H in a magnetic field of 2 and in a tube of radius 3: finding a lower bound with a short, complete proof

An electron moves at distance r from a charge 1 fixed at the origin, and at distance ρ from the z axis. A magnetic field of strength 2 is parallel to z. In the symmetric gauge, and with spin left out, it adds 2²/8 times the squared distance from the axis. A hard wall confines it to ρ ≤ 3. E is the lowest level with angular momentum 0 about the z axis. In atomic units
  H = −∇²/2 + V, with V = ρ²/2 − 1/r.
A large variational calculation gives E ≈ −0.02178 (computed). The task is to prove a lower bound without a basis set.

The configurations are 0 ≤ ρ ≤ r with ρ ≤ 3. The lowest state is unique and has no nodes, so it is a function of r and ρ. With Δ = ∇²,
  |∇r|² = 1, |∇ρ|² = 1, ∇r·∇ρ = ρ/r, Δr = 2/r, Δρ = 1/ρ.

The local energy of φ = exp(−S) is
  W = Hφ/φ = V + ΔS/2 − |∇S|²/2.
For any state ψ of this form, integration by parts gives ⟨ψ|H − W|ψ⟩ = ∫|∇ψ − ψ∇φ/φ|²/2 ≥ 0, so E ≥ inf W (Barta's inequality). Here S must be finite inside the region. It may have cusps, but no kink across a surface, which would add a delta function to W. To be checked by hand, the proof must be short, so allow at most 30 terms in the numerator of W minus a constant, as one fraction in r and ρ. Limits are for ε → 0⁺. Proved bounds are rounded outwards.

A beam search adds simple terms to S one at a time, within that limit, with constants sized from the variational calculation. At each step it keeps up to three forms of S, judged by their gap to the computed E and the length of the numerator, and in all it tries about 100. The steps below retrace the start of the winning form, and show in hindsight that all but the last fall short of the final bound. Each new term is compared with others that are picked afterwards, from those that do clearly worse, or from the best few of those that are too long for the search.

Start with S = αr + β ln(9 − ρ²), for which
  W = (α − 1)/r − α²/2 + ρ²/2 − 2β/(9 − ρ²) + 2αβρ²/(r(9 − ρ²)) − 2(β² + β)ρ²/(9 − ρ²)².
A search over simple configurations finds a few that bound inf W from above.
  At r = ε, ρ = 0 (at the origin, along the axis), εW tends to C₁ = α − 1, which must not be negative.
  At r = 1/ε, ρ = 0 (far away, along the axis), W tends to W₁ = −α²/2 − 2β/9.
  At r = 3, ρ = 2.8 (at 69° to the axis), W is W₂ = −α²/2 + 392αβ/87 − 9800β²/841 + α/3 − 11250β/841 + 269/75.
So inf W ≤ 49W₁/50 + W₂/50 + 15C₁/14 = −α²/2 + 196αβ/2175 − 196β²/841 + 566α/525 − 91834β/189225 − 13121/13125, which is concave. Whatever the coefficients, that is at most −0.25.

Some candidates for a term γf, with all the coefficients optimized (computed):
  f | terms in the numerator | best γ | inf W
  ρ⁴/(2 + r) | 34 | −0.031 | −0.287
  ρ²/r | 16 | no gain (meaning under about 1% of what is left to gain)
  ρ³/r | 22 | no gain
  r²/(1 + r) | 23 | −0.014 | −0.291
  ρ²/(2 + ρ) | 21 | 0.25 | −0.184
  ρ² | 8 | 0.13 | −0.155
  rρ²/(0.5 + r²) | 42 | 0.018 | −0.290
Another candidate within the limit, rρ²/(0.5 + r), does better at this step. But the winning form has f = ρ², for which Δf = 4, so that S = αr + β ln(9 − ρ²) + γρ².
The winning form has two more terms, rρ²/(2 + r) and ln(2 + r), which raise inf W to about −0.038 (computed). But no short proof is found beyond this step, so stop here.
This step's optimum has α ≈ 1.08, β ≈ −0.720 and γ ≈ 0.132. To leave room to round the coefficients, aim for E ≥ −0.17. No short proof of that is found, so settle for E ≥ −0.2. The best bound proved along the way is E ≥ −0.1, with S = 13r/12 + ρ²/8 + rρ²/(3(2 + r)), but its proof is not short enough to check by hand.

Round the coefficients to fractions one at a time, optimizing the rest again. Repeat with larger denominators, and keep the shortest proof found. With S = r + ρ²/4,
  ∂S/∂r = 1
  ∂S/∂ρ = ρ/2
  ΔS = 2/r + 1
Multiply W + 0.2 by D = 40r, which is positive, one part at a time:
  D(V + 0.2) = −40 + 8r + 20rρ²
  DΔS/2 = 40 + 20r
  D|∇S|²/2 = 20r + 20ρ² + 5rρ²
  N = D(W + 0.2) = 8r − 20ρ² + 15rρ²
Put r = 3v + w and ρ = 3v, with 0 ≤ v ≤ 1 and w ≥ 0. Then
  N = 24v + 8w − 180v² + 405v³ + 135v²w
Rounding each coefficient down gives N ≥ 2Q, where
  Q = 12v + 4w − 90v² + 200v³ + 65v²w = 12v(1 − 4v)² + 4w + 6v² + 8v³ + 65v²w
In the final forms, every term is a product of squares and of factors that are nonnegative in the allowed ranges, so W ≥ −0.2 everywhere, and E ≥ −0.2.